A lower bound worked in full for triplet HSP with S–H at 1.6 Å, (4e, 4o)

The model geometry, chosen for the triplet, is Cs, with these bond lengths in Å: P–S 2.09; S–H 1.36. Angle: H–S–P 97°. From there S–H is set to 1.6 Å, the pieces moving rigidly. H is the Coulomb Hamiltonian of 4 electrons in the 4 natural orbitals of a ³A″ CASSCF/cc-pVDZ solution, with 14 inner orbitals (11 a′, 3 a″) kept full.

Orbitals (Cs labels; main atomic weights):
1 (a′): σ(S–H); S 3p 56%, H 1s 41%
2 (a″): P 3pπ
3 (a′): P 3p
4 (a′): σ*(S–H); H 1s 52%, S 3p 41%

With E_pq = Σ_σ a†_pσ a_qσ, and leaving out the constant energy of the nuclei and inner orbitals, H = Σ h_pq E_pq + ½ Σ (pq|rs)(E_pq E_rs − δ_qr E_ps). The integrals below, rounded to whole millihartrees (mEh), define this finite model, whose lower bounds say nothing about the continuum. Those not related to them by permutation symmetry are zero.
h₁₁ = −1460, h₂₂ = −1120, h₃₃ = −1151, h₄₄ = −1010, h₁₃ = −14, h₁₄ = 4, h₃₄ = 30
(11|11) = 484, (22|22) = 394, (33|33) = 407, (44|44) = 523, (11|22) = 220, (11|33) = 228, (11|44) = 486, (22|33) = 356, (22|44) = 216, (33|44) = 224
(12|12) = 2, (13|13) = 17, (14|14) = 141, (23|23) = 21, (24|24) = 2, (34|34) = 14
(11|13) = −43, (11|14) = 40, (11|34) = −39, (12|23) = 3, (12|24) = −1, (13|14) = −24, (13|22) = 26, (13|33) = 33, (13|34) = 12, (13|44) = −48, (14|22) = −23, (14|33) = −11, (14|34) = −29, (14|44) = 63, (22|34) = 21, (23|24) = 3, (33|34) = 24, (34|44) = −46

Enclose its lowest triplet energy E by a trial state and a certificate short enough to check.

Energy bounds are rounded outwards (lower ones down, upper ones up), and floors on eigenvalues and the certificate's constant are rounded down. Gaps come from the printed energies.

The determinant Φ with occupations |2110⟩ and parallel open spins has E₀ = 2h₁₁ + h₂₂ + h₃₃ + (11|11) + 2(11|22) + 2(11|33) + (22|33) − (12|12) − (13|13) − (23|23) = −3495. These orthogonal functions have its spin:
E₄₁²Φ/2, with coupling to Φ (14|14) = 141, lies −2h₁₁ + 2h₄₄ − (11|11) + (44|44) − 2(11|22) − 2(11|33) + 2(22|44) + 2(33|44) + (12|12) + (13|13) − (24|24) − (34|34) = 926 above it
E₄₁E₄₃Φ, with coupling to Φ (14|34) = −29, lies −h₁₁ − h₃₃ + 2h₄₄ − (11|11) + (44|44) − (11|22) − 2(11|33) + 2(11|44) − (22|33) + 2(22|44) + (13|13) − (14|14) + (23|23) − (24|24) = 897 above it
E₃₁E₄₁Φ, with coupling to Φ (13|14) = −24
On Φ and these, H − E₀ has the lower triangle [0; 141, 926; −29, 58, 897; −24, 29, −12, 809]. The coefficients 1, −0.15, 0.04, 0.03 give E ≤ −3495 − 24.0475/1.025 ≤ −3518.46. Full CI, which is numerically exact, gives E ≤ −3519.026, so the correlation energy E₀ − E is 24.026 mEh.

On 4 electrons, H is a sum over pairs of K = (h + h′)/3 + v, where h and h′ act on the pair's two electrons and v is their repulsion. A triplet has on average 2 singlet and 4 triplet pairs. Each costs at least K's lowest eigenvalue for its spin (the D condition). The normalized pair 11 has 2×(−1460)/3 + 484 = −489.3, and 12 has (−1460 − 1120)/3 + 220 ± 2. Here are K's blocks, as rounded lower triangles, each with a floor on its eigenvalues that was proved by exact elimination.
Singlet 11, 13, 14, 22, 33, 34, 44: [−489.3; −67.4, −625.3; 58.5, −53.0, −196.3; 2.0, 4.2, −1.4, −352.7; 17.0, 40.1, 17.0, 21.0, −360.3; −33.9, 2.3, −81.7, 4.2, 48.1, −482.3; 141.0, −41.0, 91.0, 2.0, 14.0, −50.9, −150.3] ≥ −664.9
Singlet 12, 23, 24: [−638.0; 24.3, −380.0; −22.7, 34.0, −492.0] ≥ −644.8
Triplet 12, 23, 24: [−642.0; −18.3, −422.0; 20.7, 28.0, −496.0] ≥ −647.1
Triplet 13, 14, 34: [−659.3; −5.0, −478.3; 21.7, −23.7, −510.3] ≥ −662.5
So E ≥ −2×664.9 − 4×662.5 = −3979.8, a gap of 1918% of the correlation energy.

Holes give the Q condition. The full shell has the Fock elements F₁₁ = −1460 + 484 + 2×220 − 2 + 2×228 − 17 + 2×486 − 141 = 732, F₂₂ = −1120 + 394 + 2×220 − 2 + 2×356 − 21 + 2×216 − 2 = 833, F₃₃ = −1151 + 407 + 2×228 − 17 + 2×356 − 21 + 2×224 − 14 = 820, F₄₄ = −1010 + 523 + 2×486 − 141 + 2×216 − 2 + 2×224 − 14 = 1208, F₁₃ = −42, F₁₄ = 28 and F₃₄ = −7, and the energy tr(h + F) = −1148. Its 4 holes have −F for h and the same repulsion, and form 2 singlet and 4 triplet pairs.
Singlet 11, 13, 14, 22, 33, 34, 44: [−4.0; −41.0, −272.3; 43.4, −60.7, −19.7; 2.0, 4.2, −1.4, −161.3; 17.0, 66.5, 17.0, 21.0, −139.7; −33.9, −8.3, −63.0, 4.2, 37.2, −438.0; 141.0, −41.0, 75.9, 2.0, 14.0, −61.8, −282.3] ≥ −474.0
Singlet 12, 23, 24: [−299.7; 43.0, −174.0; −33.3, 26.3, −462.3] ≥ −473.0
Triplet 12, 23, 24: [−303.7; −37.0, −216.0; 31.3, 20.3, −466.3] ≥ −475.0
Triplet 13, 14, 34: [−306.3; −12.7, −301.7; 32.3, −5.0, −466.0] ≥ −472.4
So E ≥ −1148 − 2×474.0 − 4×475.0 = −3996.0, a gap of 1985%.

Subtracting squares first does better. Let γ_pq = ⟨E_pq⟩ and Γ_pq,rs = Σ_στ ⟨a†_pσ a†_qτ a_sτ a_rσ⟩ = Γ_qp,sr = Γ_rs,pq in a real state, so that ⟨H⟩ = Σ h_pq γ_pq + ½ Σ (pr|qs) Γ_pq,rs. ‖B‖² is ⟨B†B⟩ summed over any spin components, P†_pq = a†_p↑a†_q↓ + a†_q↑a†_p↓ (one term if p = q), T†_pq creates a normalized triplet pair, and σ_pq = a†_p σ a_q with Pauli's matrices.
s₁ = ‖P†₁₁ − 0.22P†₁₃ + 0.17P†₄₄ − 0.05P†₃₄‖² = 1.1307 − 1.0484γ₁₁ − 0.0509γ₃₃ − 0.0314γ₄₄ + 0.44γ₁₃ − 0.022γ₁₄ + 0.017γ₃₄ + 0.5Γ₁₁,₁₁ + 0.0484Γ₁₃,₁₃ + 0.0484Γ₁₃,₃₁ + 0.0025Γ₃₄,₃₄ + 0.0025Γ₃₄,₄₃ + 0.01445Γ₄₄,₄₄ − 0.44Γ₁₁,₁₃ − 0.1Γ₁₁,₃₄ + 0.17Γ₁₁,₄₄ + 0.022Γ₁₃,₃₄ + 0.022Γ₁₃,₄₃ − 0.0748Γ₁₃,₄₄ − 0.017Γ₃₄,₄₄
s₂ = ‖P†₁₄ − 0.31P†₁₃ − 0.04P†₃₄‖² = 2.1954 − 1.0961γ₁₁ − 0.0977γ₃₃ − 1.0016γ₄₄ + 0.08γ₁₃ − 0.0248γ₁₄ + 0.62γ₃₄ + 0.0961Γ₁₃,₁₃ + 0.0961Γ₁₃,₃₁ + Γ₁₄,₁₄ + Γ₁₄,₄₁ + 0.0016Γ₃₄,₃₄ + 0.0016Γ₃₄,₄₃ − 0.62Γ₁₃,₁₄ + 0.0248Γ₁₃,₃₄ − 0.62Γ₁₃,₄₁ + 0.0248Γ₁₃,₄₃ − 0.08Γ₁₄,₃₄ − 0.08Γ₁₄,₄₃
s₃ = ‖−0.5E₁₁ − 0.5E₄₄ + 1‖² = 1 − 0.75γ₁₁ − 0.75γ₄₄ + 0.25Γ₁₁,₁₁ + 0.5Γ₁₄,₁₄ + 0.25Γ₄₄,₄₄
s₄ = ‖σ₁₄ − 0.58σ₁₁ − 0.16σ₄₁ − 0.06σ₃₃‖² = 1.086γ₁₁ + 0.0108γ₃₃ + 3γ₄₄ − 3.48γ₁₄ − 1.0092Γ₁₁,₁₁ − 0.0696Γ₁₃,₁₃ − 0.1392Γ₁₃,₃₁ − 2.0512Γ₁₄,₁₄ − 1.0256Γ₁₄,₄₁ − 0.0108Γ₃₃,₃₃ + 2.9232Γ₁₁,₁₄ + 0.96Γ₁₁,₄₄ + 0.2016Γ₁₃,₃₄ + 0.1008Γ₁₃,₄₃
s₅ = ‖T†₁₄ − 0.37T†₁₃ + 0.02T†₃₄‖² = 3.4119 − 1.70535γ₁₁ − 0.20595γ₃₃ − 1.5006γ₄₄ − 0.06γ₁₃ − 0.0222γ₁₄ + 1.11γ₃₄ + 0.06845Γ₁₃,₁₃ − 0.06845Γ₁₃,₃₁ + 0.5Γ₁₄,₁₄ − 0.5Γ₁₄,₄₁ + 0.0002Γ₃₄,₃₄ − 0.0002Γ₃₄,₄₃ − 0.37Γ₁₃,₁₄ − 0.0074Γ₁₃,₃₄ + 0.37Γ₁₃,₄₁ + 0.0074Γ₁₃,₄₃ + 0.02Γ₁₄,₃₄ − 0.02Γ₁₄,₄₃
s₆ = ‖P†₃₃ + 0.29P†₂₂ + 0.15P†₁₃‖² = 1.1291 − 0.0225γ₁₁ − 0.0841γ₂₂ − 1.0225γ₃₃ − 0.3γ₁₃ + 0.0225Γ₁₃,₁₃ + 0.0225Γ₁₃,₃₁ + 0.04205Γ₂₂,₂₂ + 0.5Γ₃₃,₃₃ + 0.087Γ₁₃,₂₂ + 0.3Γ₁₃,₃₃ + 0.29Γ₂₂,₃₃
s₇ = ‖P†₁₁ + 0.4P†₃₃ + 0.17P†₄₄ + 0.05P†₂₂‖² = 1.1914 − γ₁₁ − 0.0025γ₂₂ − 0.16γ₃₃ − 0.0289γ₄₄ + 0.5Γ₁₁,₁₁ + 0.00125Γ₂₂,₂₂ + 0.08Γ₃₃,₃₃ + 0.01445Γ₄₄,₄₄ + 0.05Γ₁₁,₂₂ + 0.4Γ₁₁,₃₃ + 0.17Γ₁₁,₄₄ + 0.02Γ₂₂,₃₃ + 0.0085Γ₂₂,₄₄ + 0.068Γ₃₃,₄₄
s₈ = ‖P†₂₂ − 0.29P†₃₃ − 0.03P†₁₃‖² = 1.0859 − 0.0009γ₁₁ − γ₂₂ − 0.085γ₃₃ − 0.0174γ₁₃ + 0.0009Γ₁₃,₁₃ + 0.0009Γ₁₃,₃₁ + 0.5Γ₂₂,₂₂ + 0.04205Γ₃₃,₃₃ − 0.06Γ₁₃,₂₂ + 0.0174Γ₁₃,₃₃ − 0.29Γ₂₂,₃₃
s₉ = ‖P†₂₂ − 0.11P†₃₃‖² = 1.0121 − γ₂₂ − 0.0121γ₃₃ + 0.5Γ₂₂,₂₂ + 0.00605Γ₃₃,₃₃ − 0.11Γ₂₂,₃₃

In ⟨H⟩ − 286s₁ − 103.3s₂ − 278.3s₃ − 33s₄ − 88.5s₅ − 62s₆ − 34s₇ − 10s₈ − 1.5s₉, these coefficients change:
constant: −1.1307×286 − 2.1954×103.3 − 278.3 − 3.4119×88.5 − 1.1291×62 − 1.1914×34 − 1.0859×10 − 1.0121×1.5 ≥ −1253.31
γ₁₁: −1460 + 1.0484×286 + 1.0961×103.3 + 0.75×278.3 − 1.086×33 + 1.70535×88.5 + 0.0225×62 + 34 + 0.0009×10 ≈ −687.72
γ₂₂: −1120 + 0.0841×62 + 0.0025×34 + 10 + 1.5 ≈ −1103.2
γ₃₃: −1151 + 0.0509×286 + 0.0977×103.3 − 0.0108×33 + 0.20595×88.5 + 1.0225×62 + 0.16×34 + 0.085×10 + 0.0121×1.5 ≈ −1038.78
γ₄₄: −1010 + 0.0314×286 + 1.0016×103.3 + 0.75×278.3 − 3×33 + 1.5006×88.5 + 0.0289×34 ≈ −654.04
γ₁₃: −28 − 0.44×286 − 0.08×103.3 + 0.06×88.5 + 0.3×62 + 0.0174×10 = −138.02
γ₁₄: 8 + 0.022×286 + 0.0248×103.3 + 3.48×33 + 0.0222×88.5 ≈ 133.66
γ₃₄: 60 − 0.017×286 − 0.62×103.3 − 1.11×88.5 ≈ −107.14
Γ₁₁,₁₁: 242 − 0.5×286 − 0.25×278.3 + 1.0092×33 − 0.5×34 ≈ 45.73
Γ₁₃,₁₃: 228 − 0.0484×286 − 0.0961×103.3 + 0.0696×33 − 0.06845×88.5 − 0.0225×62 − 0.0009×10 ≈ 199.07
Γ₁₃,₃₁: 17 − 0.0484×286 − 0.0961×103.3 + 0.1392×33 + 0.06845×88.5 − 0.0225×62 − 0.0009×10 ≈ 2.48
Γ₁₄,₁₄: 486 − 103.3 − 0.5×278.3 + 2.0512×33 − 0.5×88.5 ≈ 266.99
Γ₁₄,₄₁: 141 − 103.3 + 1.0256×33 + 0.5×88.5 ≈ 115.79
Γ₂₂,₂₂: 197 − 0.04205×62 − 0.00125×34 − 0.5×10 − 0.5×1.5 ≈ 188.6
Γ₃₃,₃₃: 203.5 + 0.0108×33 − 0.5×62 − 0.08×34 − 0.04205×10 − 0.00605×1.5 ≈ 169.71
Γ₃₄,₃₄: 224 − 0.0025×286 − 0.0016×103.3 − 0.0002×88.5 ≈ 223.1
Γ₃₄,₄₃: 14 − 0.0025×286 − 0.0016×103.3 + 0.0002×88.5 ≈ 13.14
Γ₄₄,₄₄: 261.5 − 0.01445×286 − 0.25×278.3 − 0.01445×34 ≈ 187.3
Γ₁₁,₁₃: −86 + 0.44×286 = 39.84
Γ₁₁,₁₄: 80 − 2.9232×33 ≈ −16.47
Γ₁₁,₂₂: 2 − 0.05×34 = 0.3
Γ₁₁,₃₃: 17 − 0.4×34 = 3.4
Γ₁₁,₃₄: −48 + 0.1×286 = −19.4
Γ₁₁,₄₄: 141 − 0.17×286 − 0.96×33 − 0.17×34 = 54.92
Γ₁₃,₁₄: −78 + 0.62×103.3 + 0.37×88.5 ≈ 18.79
Γ₁₃,₂₂: 6 − 0.087×62 + 0.06×10 ≈ 1.21
Γ₁₃,₃₃: 66 − 0.3×62 − 0.0174×10 ≈ 47.23
Γ₁₃,₃₄: 24 − 0.022×286 − 0.0248×103.3 − 0.2016×33 + 0.0074×88.5 ≈ 9.15
Γ₁₃,₄₁: −48 + 0.62×103.3 − 0.37×88.5 ≈ −16.7
Γ₁₃,₄₃: −22 − 0.022×286 − 0.0248×103.3 − 0.1008×33 − 0.0074×88.5 ≈ −34.84
Γ₁₃,₄₄: −58 + 0.0748×286 ≈ −36.61
Γ₁₄,₃₄: −96 + 0.08×103.3 − 0.02×88.5 ≈ −89.51
Γ₁₄,₄₃: −58 + 0.08×103.3 + 0.02×88.5 ≈ −47.97
Γ₂₂,₃₃: 21 − 0.29×62 − 0.02×34 + 0.29×10 + 0.11×1.5 ≈ 5.41
Γ₂₂,₄₄: 2 − 0.0085×34 ≈ 1.71
Γ₃₃,₄₄: 14 − 0.068×34 ≈ 11.69
Γ₃₄,₄₄: −92 + 0.017×286 ≈ −87.14
Sharing each, unrounded, among its equal moments gives new integrals, and a new K.
Singlet 11, 13, 14, 22, 33, 34, 44: [−367.02; −4.36, −373.95; 19.86, −16.81, −64.47; 0.30, 0.85, −1.41, −358.27; 3.40, 0.86, 16.97, 5.41, −353.10; −13.72, 9.43, −91.74, 4.24, 8.69, −328.03; 54.92, −25.89, 120.60, 1.71, 11.69, −86.87, −61.43] ≥ −376.75
Singlet 12, 23, 24: [−374.97; 6.00, −336.99; −1.72, 6.14, −367.75] ≥ −376.75
Triplet 12, 23, 24: [−378.97; 0.00, −378.99; −0.28, 0.14, −371.75] ≥ −379.00
Triplet 13, 14, 34: [−378.91; −0.11, −296.06; −0.28, −43.77, −354.31] ≥ −378.99
So E ≥ −1253.31 − 2×376.75 − 4×379.00 = −3522.81, a gap of 16%, and with the short trial state −3522.81 ≤ E ≤ −3518.46.

What each square buys, with the weights optimized afresh each time:
square | E ≥ with those up to it | E ≥ with all but it
s₁ | −3764 | −3683.8
s₂ | −3679.9 | −3598.3
s₃ | −3658.2 | −3615.2
s₄ | −3590.2 | −3573.1
s₅ | −3561.3 | −3572.5
s₆ | −3532.7 | −3555.7
s₇ | −3525.3 | −3532.7
s₈ | −3522.7 | −3522.7
s₉ | −3522.7 | −3522.7

A semidefinite program over all squares of aa, a†a† and a†a (DQG) certifies −3519.393 (a gap of 1.5%, in 0.05 s). Adding T1 and T2′, the sums of two squares of cubic operators whose three-electron terms cancel, gives −3519.027 (exact but for rounding).